Beyond T2 with three-electron density matrices: H₃SiCHNH with Si–C at 3.8 Å, (8e, 7o)

The model geometry is Cs, with these bond lengths in Å: C–N 1.27; Si–C 1.90; N–H1 1.02; C–H2 1.10; Si–H3 1.49; Si–H4, Si–H5 1.49. Angles: N–C–Si 127°, H2–C–Si 118°, H3–Si–C 108°, H4–Si–C 110°, H1–N–C 112°. Dihedrals: H4–Si–C–N −120°, N–C–Si–H3 0°, H1–N–C–Si 0°, H2–C–Si–H3 180°. From there Si–C is set to 3.8 Å, the pieces moving rigidly. H is the Coulomb Hamiltonian of 8 electrons in the 7 natural orbitals of a ¹A′ CASSCF/cc-pVDZ solution, with 12 inner orbitals (10 a′, 2 a″) kept full. This finite model is defined by its integrals in double precision, and its lower bounds say nothing about the continuum.

Orbitals (Cs labels; main atomic weights):
1 (a′): σ(C–N); N 2p 34%, C 2p 32%, N 2s 25%
2 (a′): σ(C–N); N 2p 65%, C 2s 17%
3 (a″): π(C–N); N 2p 59%, C 2p 41%
4 (a′): σ(Si–C); Si 3p 40%, C 2p 29%, N 2p 9%
5 (a′): σ*(Si–C); Si 3p 39%, C 2p 27%, C 2s 10%
6 (a″): π*(C–N); C 2p 58%, N 2p 41%
7 (a′): σ*(C–N); C 2p 36%, N 2p 28%, C 2s 17%

The determinant Φ with occupations |2222000⟩ lies at −383.9302 hartree. E is H's lowest singlet eigenvalue, in millihartree (mEh) from there, and −E will be called the correlation energy. How much of the gap that the two-electron conditions leave do the four three-electron conditions close, and which of them matter?

Energy bounds are rounded outwards (lower ones down, upper ones up). The gaps and percentages that follow come from the printed numbers, except the last sentence's shares, which are rounded to add up to 100%.

⟨H⟩ is linear in the one- and two-electron density matrices (the moments), so its minimum under conditions that every state obeys is a lower bound, here certified in interval arithmetic. The minimizing moments are called the optimum. With annihilators a, occupations n = a†a and their total N, ⟨B†B⟩ ≥ 0 for any linear combination B of monomials aa (D), a†a† (Q) or a†a (G). For aaa (T1) or a†aa (T2), the three-electron terms cancel in ⟨B†B + BB†⟩ ≥ 0. The moments are spin-invariant, and obey the sum rules ⟨X(N − 8)⟩ = ⟨XS_z⟩ = 0 for X = 1 or a†a.

Full CI (260 ¹A′ functions) gives a state Ψ with the leading weights |2222000⟩ 0.663, |2220200⟩ 0.276, |2202020⟩ 0.017, |2112110⟩ 0.0089, |2200220⟩ 0.0069, |2111210⟩ 0.0039. Ψ proves E ≤ −178.6528 and is numerically exact, so a lower bound's gap to that is its own slack. With two-electron moments alone:
conditions | E ≥ | gap | gap over −E | seconds
DQG | −188.59 | 9.9372 | 5.6% | 0.1
DQG+T1 | −182.66 | 4.0072 | 2.2% | 0.3
DQG+T1+T2 | −179.351 | 0.6982 | 0.39% | 1.3

T1 and T2 each ask only that a sum of two squares be positive. With three-electron moments as further unknowns, each square can be held positive alone: ⟨B†B⟩ ≥ 0 for B of type aaa (D3) and a†a†a† (Q3), which add up to T1, and a†aa (E3) and a†a†a (F3), which add up to T2. The sum rules, now also with X = a†a†aa, tie the 56 electron triples to the 28 pairs. The unknowns grow from 365 to 3,903, and the new conditions are matrices of these sizes, by spatial symmetry.
operators | a′ | a″
D3, Q3, spin 1/2 | 60 | 52
D3, Q3, spin 3/2 | 15 | 20
E3, F3, spin 1/2 | 185 | 158
E3, F3, spin 3/2 | 75 | 72

Each line below adds some of them to DQG+T1+T2. An eigenvalue is the least value of a condition's mean square over B with coefficients of norm 1, and the last column has those below −10⁻⁵ of the conditions left out, at the optimum found. That optimum is uncertified. Its three-electron moments do not enter ⟨H⟩ and need not be unique, so one violated inequality can sometimes be mended at no cost, even where the whole condition cannot.
added | E ≥ | gap over −E | share of the DQG+T1+T2 gap closed | seconds | eigenvalues
D3 and Q3 | −179.351 | 0.39% | 0% | 64 | E3 −0.0082, F3 −0.0089
E3 | −178.949 | 0.17% | 58% | 68 | D3 −0.00001, Q3 −0.00098, F3 −0.0015
F3 | −178.7336 | 0.045% | 88% | 52 | D3 −0.00011, Q3 −0.00002, E3 −0.00032
E3 and F3 | −178.6780 | 0.014% | 96% | 57 | Q3 −0.00001
all four | −178.6756 | 0.013% | 97% | 67 | –

With D3 and Q3, the optimum violates F3, for example on orbitals 3 [π(C–N)], 4 [σ(Si–C)], 5 [σ*(Si–C)] and 6 [π*(C–N)]. Take B₁ = n₃↑a†₆↑, B₂ = a†₅↑a†₆↑a₄↑, B₃ = a†₄↓a†₆↑a₅↓ and B₄ = a†₃↑a†₃↓a₆↓.
rounded mean of | Ψ | optimum
B₁†B₁ = n₃↑(1−n₆↑) = n₃↑ − n₃↑n₆↑ | 0.9571 | 0.9557
B₂†B₂ = n₄↑(1−n₅↑)(1−n₆↑) | 0.6711 | 0.6700
B₃†B₃ = (1−n₄↓)n₅↓(1−n₆↑) | 0.2804 | 0.2797
B₄†B₄ = (1−n₃↑)(1−n₃↓)n₆↓ | 0.0251 | 0.0256
B₁†B₂ = −n₃↑(1−n₆↑)a†₅↑a₄↑ | −0.0026 | −0.0028
B₁†B₃ = −n₃↑(1−n₆↑)a†₄↓a₅↓ | −0.0011 | −0.0009
B₁†B₄ = −a†₃↑a₆↑a₃↑a†₃↑a†₃↓a₆↓ = −a†₃↑a†₃↓a₆↓a₆↑ | 0.1514 | 0.1525
B₂†B₃ = (1−n₆↑)a†₄↑a†₄↓a₅↓a₅↑ | −0.4308 | −0.4295
B₂†B₄ = a†₄↑a₆↑a₅↑a†₃↑a†₃↓a₆↓ = a†₃↑a†₃↓a†₄↑a₆↓a₆↑a₅↑ | −0.0005 | −0.0041
B₃†B₄ = a†₅↓a₆↑a₄↓a†₃↑a†₃↓a₆↓ = a†₃↑a†₃↓a†₅↓a₆↓a₆↑a₄↓ | −0.0004 | −0.0034
For B = B₁ − 3B₂ − 5B₃ − 7B₄, the last column gives ⟨B†B⟩ = 0.9557 + 9×0.6700 + 25×0.2797 + 49×0.0256 + 6×0.0028 + 10×0.0009 − 14×0.1525 − 30×0.4295 − 42×0.0041 − 70×0.0034 = −0.1718, against 0.1709 in Ψ. T2 lets this pass, because the optimum's ⟨BB†⟩ is about 47, which makes up for it. Imposing this 4×4 block alone gains next to nothing.

With E3, the optimum violates F3, for example on orbitals 1, 2 [σ(C–N)], 4 [σ(Si–C)], 5 [σ*(Si–C)] and 7 [σ*(C–N)]. Take B₁ = a†₅↑a†₅↓a₁↓, B₂ = a†₄↑a†₄↓a₁↓, B₃ = a†₁↑a†₂↑a₇↑ and B₄ = a†₁↑a†₂↓a₇↓.
rounded mean of | Ψ | optimum
B₁†B₁ = n₁↓(1−n₅↑)(1−n₅↓) = n₁↓ − n₁↓n₅↑ − n₁↓n₅↓ + n₁↓n₅↑n₅↓ | 0.68680 | 0.68647
B₂†B₂ = n₁↓(1−n₄↑)(1−n₄↓) | 0.28531 | 0.28494
B₃†B₃ = (1−n₁↑)(1−n₂↑)n₇↑ | 0.00061 | 0.00064
B₄†B₄ = (1−n₁↑)(1−n₂↓)n₇↓ | 0.00054 | 0.00058
B₁†B₂ = n₁↓a†₄↑a†₄↓a₅↓a₅↑ | −0.44210 | −0.44176
B₁†B₃ = a†₁↓a₅↓a₅↑a†₁↑a†₂↑a₇↑ = −a†₁↑a†₁↓a†₂↑a₇↑a₅↓a₅↑ | 0.00083 | 0.00121
B₁†B₄ = a†₁↓a₅↓a₅↑a†₁↑a†₂↓a₇↓ = −a†₁↑a†₁↓a†₂↓a₇↓a₅↓a₅↑ | 0.00083 | 0.00121
B₂†B₃ = a†₁↓a₄↓a₄↑a†₁↑a†₂↑a₇↑ = −a†₁↑a†₁↓a†₂↑a₇↑a₄↓a₄↑ | −0.00045 | −0.00018
B₂†B₄ = a†₁↓a₄↓a₄↑a†₁↑a†₂↓a₇↓ = −a†₁↑a†₁↓a†₂↓a₇↓a₄↓a₄↑ | −0.00045 | −0.00018
B₃†B₄ = −(1−n₁↑)a†₂↓a†₇↑a₇↓a₂↑ | 0.00008 | 0.00008
For B = 7B₁ + 11B₂ − 8B₃ − 8B₄, the last column gives ⟨B†B⟩ = 49×0.68647 + 121×0.28494 + 64×0.00064 + 64×0.00058 − 154×0.44176 − 112×0.00121 − 112×0.00121 + 176×0.00018 + 176×0.00018 + 128×0.00008 = −0.03563, against 0.14863 in Ψ. T2 lets this pass, because the optimum's ⟨BB†⟩ is about 126, which makes up for it. Imposing this 4×4 block alone gains next to nothing.

The optima can be compared with Ψ. In this selection, n with no arrow counts both spins, and S is an orbital's spin.
rounded mean of | Ψ | all four | DQG+T1+T2 | DQG
n₁ | 1.985 | 1.985 | 1.985 | 1.982
n₂ | 1.973 | 1.973 | 1.972 | 1.966
n₃ | 1.922 | 1.922 | 1.920 | 1.909
n₄ | 1.416 | 1.416 | 1.416 | 1.417
n₅ | 0.602 | 0.602 | 0.603 | 0.604
n₆ | 0.081 | 0.081 | 0.083 | 0.100
n₇ | 0.020 | 0.020 | 0.020 | 0.022
a†₅↑a†₅↓a₄↓a₄↑ | −0.444 | −0.444 | −0.443 | −0.445
a†₆↑a†₆↓a₃↓a₃↑ | −0.151 | −0.151 | −0.153 | −0.160
a†₇↑a†₇↓a₁↓a₁↑ | −0.038 | −0.038 | −0.039 | −0.051
S₃·S₆ | −0.014 | −0.014 | −0.013 | −0.013
S₂·S₅ | −0.007 | −0.007 | −0.007 | −0.005

So −178.6756 ≤ E ≤ −178.6528. The three-electron conditions divide the gap by about 0.6982/0.0228 = 31, for 52 times the run time. What is left is the sum of the certificate's squares in Ψ. In the one found, before rounding, F3 holds 59%, E3 holds 35% and Q3 holds 6%.